Freezing one spin at a time: a lower bound for a C₁₂H₈ hydrocarbon with one square, one pentagon and one hexagon in the Hubbard model

The molecule is C₁₂H₈, with the SMILES C=C1C=C2C=C3C=CC3=CC2=C1. Its 12 carbons, numbered in that order, have one π orbital each, and the 14 bonds are 1–2–…–12, 2–12, 4–11 and 6–9. The Hamiltonian is H = −t Σ hᵢⱼ + U Σ nᵢ↑nᵢ↓, where hᵢⱼ = Σσ (c†ᵢσ cⱼσ + h.c.) hops along a bond. Here t = 1 and U = 2, so energies are in units of t.

We bound E₀, the lowest energy of this finite lattice model with 12 π electrons, from below using only 12×12 matrices.

Bounds are rounded outwards (lower ones down, upper ones up), unless marked “about”. Gaps and percentages come from the printed numbers.

The Hückel levels are −2.477, −2.067, −1.276, −1.247, −0.414, −0.367, 0.202, 0.445, 1.084, 1.802, 1.901 and 2.414, so 12 free electrons close a shell below a gap of 0.569. Minimizing the one-body part and the interaction separately gives about −15.70. From above, the best determinant found, which breaks spin symmetry with |n↑ − n↓| up to 0.51, gives −9.752 and a Lanczos vector of spin 0 over 853,776 determinants gives E₀ ≤ −10.590, a correlation energy of 0.838.

Every multiplet has a state with six electrons of each spin. Write H = H↑ + H↓, where H↑ has the up spins' one-body terms and half of the interaction. The down electrons don't move in H↑ (a Falicov–Kimball model), so its minimum is found by freezing them on six atoms, raising those by 1, and filling the lowest six levels. H↓ has the same minimum. There are 924 patterns, in 472 symmetry classes, and all were bounded in interval arithmetic in 0.03 s. These are the lowest eight and the highest two. A bond is cut if just one of its ends holds a frozen electron.

frozen on | equivalent patterns | bonds cut | moving electrons there | energy ≥
{1, 3, 5, 7, 9, 11} | 2 | 13 | 1.70 | −5.6148
{2, 3, 5, 7, 9, 11} | 2 | 13 | 1.70 | −5.5319
{1, 3, 5, 7, 9, 12} | 2 | 12 | 1.81 | −5.5271
{1, 3, 5, 7, 10, 12} | 2 | 11 | 1.84 | −5.5218
{1, 2, 4, 6, 8, 10} | 2 | 12 | 1.82 | −5.5211
{1, 3, 5, 7, 10, 11} | 2 | 10 | 1.89 | −5.5056
{1, 4, 5, 7, 9, 11} | 2 | 10 | 1.89 | −5.4989
{1, 2, 3, 5, 7, 9} | 2 | 9 | 1.93 | −5.4974
{3, 4, 5, 6, 11, 12} | 2 | 5 | 2.38 | −5.0136
{3, 4, 7, 8, 11, 12} | 1 | 6 | 2.48 | −4.9979

With {1, 3, 5, 7, 9, 11} frozen, the filled levels are −2.056, −1.694, −0.954, −0.818, −0.159 and 0.066, and the next is 1.075. No pattern cuts more than its 13 bonds. Before rounding, the filled levels add up to the table's first energy, so E₀ ≥ 2×(−5.6148) = −11.2296. That closes 87% of the distance from −15.70 to the upper bound and leaves 76% of the correlation energy.

Nothing yet makes the frozen and the moving electrons share one density, as the two spins do at Sᶻ = 0 in any multiplet. Adding Σ wᵢ(nᵢ↑ − nᵢ↓) to H↑ and subtracting it from H↓ leaves H unchanged, and keeps the halves mirror images. A moving electron now pays wᵢ and a frozen one −wᵢ. The table gives mean densities per spin and atom for the pattern above, each rounded on its own, and tuned values of w, with w₁ = 0.

equivalent atoms | frozen | moving | trial state | w
1 | 1 | 0.21 | 0.45 | 0
2 | 0 | 0.65 | 0.49 | 0.04
3, 12 | 1/2 | 0.53 | 0.52 | 0.19
4, 11 | 1/2 | 0.53 | 0.51 | 0.19
5, 10 | 1/2 | 0.50 | 0.50 | 0.1
6, 9 | 1/2 | 0.51 | 0.50 | 0.12
7, 8 | 1/2 | 0.50 | 0.50 | 0.1

lowest patterns now | bonds cut | filled levels' sum ≥ | Σw over the pattern | energy ≥
{3, 4, 6, 8, 10, 12} | 12 | −4.6766 | 0.89 | −5.5666
{1, 3, 5, 7, 9, 11} | 13 | −4.8664 | 0.7 | −5.5664
{2, 3, 5, 7, 9, 11} | 13 | −4.8258 | 0.74 | −5.5658
{3, 4, 5, 7, 9, 11} | 9 | −4.6692 | 0.89 | −5.5592
{4, 6, 7, 8, 9, 11} | 6 | −4.7095 | 0.82 | −5.5295
{3, 4, 6, 8, 11, 12} | 9 | −4.5116 | 0.98 | −5.4916

So E₀ ≥ 2×(−5.5666) = −11.1332, and the gap shrinks by 15%, to 65% of the correlation energy. For other U and electron numbers N the same steps give:

U | N | a lowest pattern at w = 0 | bonds cut | E₀ ≥ | with tuned w | E₀ ≤ (determinant)
−4 | 12 | {2, 3, 5, 7, 9, 11} | 13 | −32.499 | −32.439 | −30.005
0.5 | 12 | {1, 3, 5, 7, 9, 11} | 13 | −14.339 | −14.292 | −14.185
4 | 12 | {1, 3, 5, 7, 9, 11} | 13 | −8.499 | −8.448 | −5.968
8 | 12 | {1, 3, 5, 7, 9, 11} | 13 | −5.488 | −5.479 | −3.177
16 | 12 | {1, 3, 5, 7, 9, 11} | 13 | −3.082 | −3.080 | −1.615
2 | 10 | {1, 5, 7, 8, 10} | 7 | −12.358 | −11.968 | −10.959
2 | 14 | {2, 4, 5, 6, 8, 10, 11} | 10 | −8.590 | −8.153 | −7.190